Klein–Gordon levels of a spinless particle in the cut-off Coulomb potential, from both sides

In the continuum in three dimensions (ħ = c = 1, unit mass), (E − V)²ψ = (1 − ∇²)ψ with V = −2/(r + 0.2). Bound the lowest positive E for ℓ = 1, ℓ = 2 and ℓ = 3. Errors are relative to the binding energy 1 − E.

Bounds are rounded outwards (lower ones down, upper ones up). Errors come from the printed numbers.

In each sector, and for any φ(r), completing a square gives 1 − ∇² ≥ M = 1 + φ′ + (2ℓ + 2)φ/r − φ². A solution needs (E − V)² ≥ M somewhere, and V ≤ 0, so E ≥ inf L with L = V + √M. From above, a trial energy E < 1 is at or above the level once ⟨(E − V)²⟩ ≥ 1 + ⟨p²⟩ in some state, so any reduced radial function u gives E ≤ ⟨V⟩ + √(1 + ⟨p²⟩ − ⟨V²⟩ + ⟨V⟩²). From a simple start, and with coefficients from convex optimization, each step adds the term that does best and can be rounded and proved in interval arithmetic, with near ties going to the shorter formula. A few of the others, picked by rank, are compared with it, using unrounded and uncertified optima. The tables give L at a few radii, the lower bound's error, and the time to round and prove it. Errors are measured from the middle of a validated node count's interval.

Take ℓ = 1.
1. With φ = 0.886 + 1.128/(1 + r), M = 3.544/r + 0.215004 + 4.512/(r(1 + r)) − 1.998816/(1 + r) − 2.400384/(1 + r)² and L ≥ 0.4344, tightest at r ≈ 0.86 and 2.7.
2. Adding e^(−5r) removes 81% of the error. That gain would be 87% as large with r/√(0.04 + r²) and 8.6% with r e^(−2r). With φ = 0.891 + 1.0935/(1 + r) − 0.63e^(−5r), M = 3.564/r + 0.206119 + 4.374/(r(1 + r)) − 1.948617/(1 + r) − 2.28924225/(1 + r)² − 2.52e^(−5r)/r + 4.27266e^(−5r) + 1.37781e^(−5r)/(1 + r) − 0.3969e^(−10r) and L ≥ 0.43721, tightest at r ≈ 1.2 and 3.3.
3. Adding r e^(−20r) removes 34% of the error. That gain would be 73% as large with r/√(0.04 + r²) and 16% with r/(0.5 + r). With φ = 0.8916 + 1.0897/(1 + r) − 0.699e^(−5r) − 21.4r e^(−20r), φ′ + 4φ/r = 3.5664/r + 1.0897(4 + 3r)/(r(1 + r)²) + 0.699(5 − 4/r)e^(−5r) + 107(4r − 1)e^(−20r) and L ≥ 0.43744, tightest at r ≈ 0.42, 1.2 and 3.5.
A node count gives 0.437882 < E < 0.437883.
step | L(0.4) | L(0.85) | L(1.6) | L(2.7) | L(5) | error | time
1 | 0.4719 | 0.4345 | 0.4351 | 0.4345 | 0.4366 | 0.62% | 60 ms
2 | 0.43741 | 0.43781 | 0.43745 | 0.43733 | 0.43780 | 0.12% | 0.2 s
3 | 0.43753 | 0.43818 | 0.43770 | 0.43762 | 0.43789 | 0.079% | 0.3 s
u = r² e^(−1.3r) has ⟨p²⟩ = 1.69, ⟨V⟩ ≈ −1.11708 and ⟨V²⟩ ≈ 1.50814, so the root is about 1.55876 and E ≤ 0.4417 (0.68%). u = r^1.78 e^(−1.14r) has ⟨p²⟩ ≈ 1.64846, ⟨V⟩ ≈ −1.09832 and ⟨V²⟩ ≈ 1.49145, so the root is about 1.53731 and E ≤ 0.4390 (0.20%). The Schrödinger level, near 0.5934 with its rest mass, is too high by about 28%.

Take ℓ = 2. As V ≥ −2/r, N = ½ + √(6.25 − 4) ≈ 2.00000 gives E ≥ N/√(N² + 4) ≥ 0.707 (23%).
1. With φ = 0.94, M = 5.64/r + 0.1164 and L ≥ 0.312, tightest at r ≈ 0.23 and ∞.
2. Adding 1/(1 + r) removes 99.8% of the error. That gain would be about as large with r/(0.5 + r). With φ = 0.63 + 0.787/(1 + r), M = 3.78/r + 0.6031 + 4.722/(r(1 + r)) − 0.99162/(1 + r) − 1.406369/(1 + r)² and L ≥ 0.76058, tightest at r ≈ 3.9.
3. Adding e^(−r) removes 95% of the error. That gain would be 99% as large with r/(0.25 + r²). With φ = 0.6441 + 0.7126/(1 + r) + 0.0653e^(−r), M = 3.8646/r + 0.58513519 + 4.2756/(r(1 + r)) − 0.91797132/(1 + r) − 1.22039876/(1 + r)² + 0.3918e^(−r)/r − 0.14941946e^(−r) − 0.09306556e^(−r)/(1 + r) − 0.00426409e^(−2r) and L ≥ 0.761275, tightest at r ≈ 0.98, 2.9 and 6.1.
A node count gives 0.7613151 < E < 0.7613152.
step | L(1) | L(2.5) | L(4) | L(6.1) | L(10) | error | time
1 | 0.733 | 0.800 | 0.759 | 0.703 | 0.629 | 188% | 30 ms
2 | 0.76165 | 0.76147 | 0.76059 | 0.76154 | 0.76426 | 0.31% | 80 ms
3 | 0.761279 | 0.761292 | 0.761295 | 0.761278 | 0.761481 | 0.017% | 0.2 s
u = r³ e^(−0.79r) has ⟨p²⟩ = 0.6241, ⟨V⟩ ≈ −0.495769 and ⟨V²⟩ ≈ 0.287228, so the root is about 1.258038 and E ≤ 0.76227 (0.40%). u = r^2.6 e^(−0.684r) has ⟨p²⟩ ≈ 0.6255218, ⟨V⟩ ≈ −0.4945030 and ⟨V²⟩ ≈ 0.2928821, so the root is about 1.2558555 and E ≤ 0.761353 (0.016%).

Take ℓ = 3. As V ≥ −2/r, N = ½ + √(12.25 − 4) ≈ 3.37228 gives E ≥ N/√(N² + 4) ≥ 0.860 (8.0%).
1. With φ = 0.79, M = 6.32/r + 0.3759 and L ≥ 0.613, tightest at r ≈ 0.26 and ∞.
2. Adding r/(0.5 + r) removes 99.98% of the error. That gain would be 99.8% as large with 1/(1 + r). With φ = 1.416 − 0.92343r/(0.5 + r), M = 11.328/r − 1.005056 − 8.31087/(0.5 + r) + 2.61515376r/(0.5 + r) + 0.92343r/(0.5 + r)² − 0.8527229649r²/(0.5 + r)² and L ≥ 0.87027, tightest at r ≈ 6.2 and ∞.
3. Adding r/√(0.25 + r²) removes 99.8% of the error. That gain would be 93% as large with 1/(1 + r). With φ = 1.1598 − 0.931145r/(0.5 + r) + 0.263824r/√(0.25 + r²), φ′ + 8φ/r = 9.2784/r − 1.86229(9 + 16r)/(1 + 2r)² + 0.527648(9 + 32r²)/(1 + 4r²)^(3/2) and L ≥ 0.87032359, tightest at r ≈ 9.4.
A node count gives 0.87032371 < E < 0.87032372.
step | L(3) | L(5.1) | L(7.7) | L(11) | L(20) | error | time
1 | 0.951 | 0.894 | 0.841 | 0.796 | 0.733 | 198% | 30 ms
2 | 0.870870 | 0.870288 | 0.870281 | 0.870309 | 0.870329 | 0.041% | 90 ms
3 | 0.87032381 | 0.87032365 | 0.87032361 | 0.87032360 | 0.87032373 | 0.000096% | 0.3 s
u = r⁴ e^(−0.55r) has ⟨p²⟩ = 0.3025, ⟨V⟩ ≈ −0.266661 and ⟨V²⟩ ≈ 0.080481, so the root is about 1.137157 and E ≤ 0.87050 (0.14%). u = r^3.62 e^(−0.499r) has ⟨p²⟩ ≈ 0.304460955, ⟨V⟩ ≈ −0.267193041 and ⟨V²⟩ ≈ 0.081906539, so the root is about 1.137517709 and E ≤ 0.87032467 (0.00074%).

Without the node counts, the best bounds above put the steps from one of these levels to the next between 0.3222 and 0.3240, and between 0.108970 and 0.109050.